Replacing the long-range repulsion in a C₁₂H₁₂ hydrocarbon with one square by a short-range lower bound

The molecule is C₁₂H₁₂, with the SMILES C=CC(=C)C=CC1=CC(=C)C1=C. Its 12 carbons, numbered in that order, have one π orbital each, and the 12 bonds are 1–2–3–4, 5–6–7–8–9–10, 11–12, 3–5, 7–11 and 9–11. The Hamiltonian is H = −Σ tᵢⱼhᵢⱼ + U Σ nᵢ↑nᵢ↓ + Σ Vᵢⱼ(nᵢ − 1)(nⱼ − 1), where hᵢⱼ = Σσ (c†ᵢσ cⱼσ + h.c.) hops along a bond. The hopping tᵢⱼ is 2.2 eV on 2–3, 3–5, 6–7, 7–11, 8–9 and 9–11, and 2.6 eV on the other bonds, with U = 11.26 eV. The geometry is idealized as flat, with bonds of 1.4 Å, regular rings, radial bonds from the rings and 120° angles in the chains; 1–2–3–5, 2–3–5–6, 3–5–6–7 and 5–6–7–11 are trans. The last sum has each pair of atoms once. At r Å apart, Vᵢⱼ is Ohno's form U/√(1 + (Ur/14.4)²) rounded to 0.01 eV, which at the shortest distances gives 7.59 eV at 1.40 Å, 6.11 eV at 1.98 Å and 5.25 eV at 2.425 Å.

E₀ is the lowest energy of this finite Pariser–Parr–Pople model with 12 π electrons. How much of the repulsion can a short-range model keep, while staying below it as an operator?

Bounds are rounded outwards (lower ones down, upper ones up), and the uniform repulsion W is rounded down. Errors come from the printed numbers.

Up to one-body terms the repulsion is ½Σᵢⱼ Vᵢⱼnᵢnⱼ, with Vᵢᵢ = U. Some of its rows are:
atom 1: 11.26, 7.59, 5.25, 4.68, 3.67, 2.87, 2.31, 2.10, 1.79, 1.53, 1.91, 1.74
atom 2: 7.59, 11.26, 7.59, 5.25, 5.25, 3.67, 2.87, 2.60, 2.13, 1.79, 2.27, 2.00
atom 3: 5.25, 7.59, 11.26, 7.59, 7.59, 5.25, 3.67, 3.08, 2.50, 2.03, 2.79, 2.44
atom 4: 4.68, 5.25, 7.59, 11.26, 5.25, 4.68, 3.28, 2.65, 2.28, 1.87, 2.65, 2.46
atom 5: 3.67, 5.25, 7.59, 5.25, 11.26, 7.59, 5.25, 4.30, 3.24, 2.50, 3.60, 2.93
atom 6: 2.87, 3.67, 5.25, 4.68, 7.59, 11.26, 7.59, 4.99, 3.98, 2.91, 4.99, 3.98

Put xᵢ = nᵢ − 1, so that Σxᵢ = 0; all eigenvalues below are on such neutral vectors. If V − W is positive semidefinite on them, dropping ½x·(V − W)x can only lower the energy. This is Onsager's argument, and it leaves the repulsion W and a one-body potential. The simpler model's ground state, tried in the full H, also gives an upper bound. A uniform on-site W can be as large as V's least eigenvalue, 1.692 eV, whose charge pattern is (0.02, −0.04, 0.12, −0.07, −0.17, 0.28, −0.50, 0.34, −0.44, 0.14, 0.51, −0.19). With W = 1.69 eV, the dropped term's mean in H's numerical ground state is spread over V's eigenvectors as follows.

eigenvalue v | ⟨x²⟩ along it | ½(v − 1.69)⟨x²⟩
1.692 | 0.6899 | 0.001
2.025 | 0.6867 | 0.115
2.566 | 0.5973 | 0.262
3.289 | 0.5591 | 0.447
3.695 | 0.5504 | 0.552
4.914 | 0.5074 | 0.818
5.959 | 0.2624 | 0.560
7.731 | 0.1648 | 0.498
8.990 | 0.1434 | 0.523
11.932 | 0.0957 | 0.490
24.328 | 0.0294 | 0.333

A small semidefinite program then chooses, for each of three ranges, a W that is positive semidefinite on neutral vectors and makes that mean nearly least, and V − W ⪰ 0 is checked exactly after rounding. The longest-ranged W is not shown. The table has each entry where some W isn't 0.

atom or pair | V | W on-site | W up to one bond
1 | 11.26 | 3.93 | 5.14
2 | 11.26 | 2.12 | 3.61
3 | 11.26 | 0.15 | 4.94
4 | 11.26 | 4.33 | 6.35
5 | 11.26 | 2.84 | 2.97
6 | 11.26 | 1.38 | 3.75
7 | 11.26 | 1.14 | 3.14
8 | 11.26 | 3.28 | 4.38
9 | 11.26 | 0.15 | 2.96
10 | 11.26 | 5.34 | 5.07
11 | 11.26 | 0.47 | 3.19
12 | 11.26 | 4.84 | 5.69
1–2 | 7.59 | 0 | 1.13
2–3 | 7.59 | 0 | 1.38
3–4 | 7.59 | 0 | 2.13
3–5 | 7.59 | 0 | 1.35
5–6 | 7.59 | 0 | 0.35
6–7 | 7.59 | 0 | 1.27
7–8 | 7.59 | 0 | 0.69
7–11 | 7.59 | 0 | 0.44
8–9 | 7.59 | 0 | 0.76
9–10 | 7.59 | 0 | 0.73
9–11 | 7.59 | 0 | 0.85
11–12 | 7.59 | 0 | 1.25

Each interacting model's energy is certified by Barta's inequality in Lieb's cone of spin-reflection-positive states, in about 8.5 s. The best determinant found, which breaks spin symmetry with |n↑ − n↓| up to 0.11, gives −24.111 eV, which is 1.944 eV above the last row's upper bound. Errors are measured from that bound, as shares of this correlation energy.

W | largest eigenvalue of V − W | dropped term's mean in H's state | Σ⟨nᵢ↑nᵢ↓⟩ in the simpler model | E₀ ≥ | E₀ ≤ | lower bound's error
none (Hartree) | 24.33 | 8.220 | 3.00 | −36.228 | −23.816 | 523%
uniform on-site | 22.64 | 4.599 | 2.63 | −31.473 | −25.011 | 279%
on-site | 22.16 | 3.097 | 2.41 | −29.671 | −25.381 | 186%
up to one bond | 17.94 | 1.378 | 2.28 | −27.598 | −25.843 | 79%
up to two bonds | 12.86 | 0.533 | 2.20 | −26.630 | −26.005 | 30%
all of V | 0.00 | 0.000 | 2.14 | −26.056 | −26.055 | –

Cutting V off in the fluctuations x, while keeping the one-body potential, isn't safe. Taking U alone or U and the bonds' Vᵢⱼ as W leaves least eigenvalues of −9.57 and −10.44 eV in V − W, and gives energies of about −15.134 and −34.530 eV, the first of which is above E₀.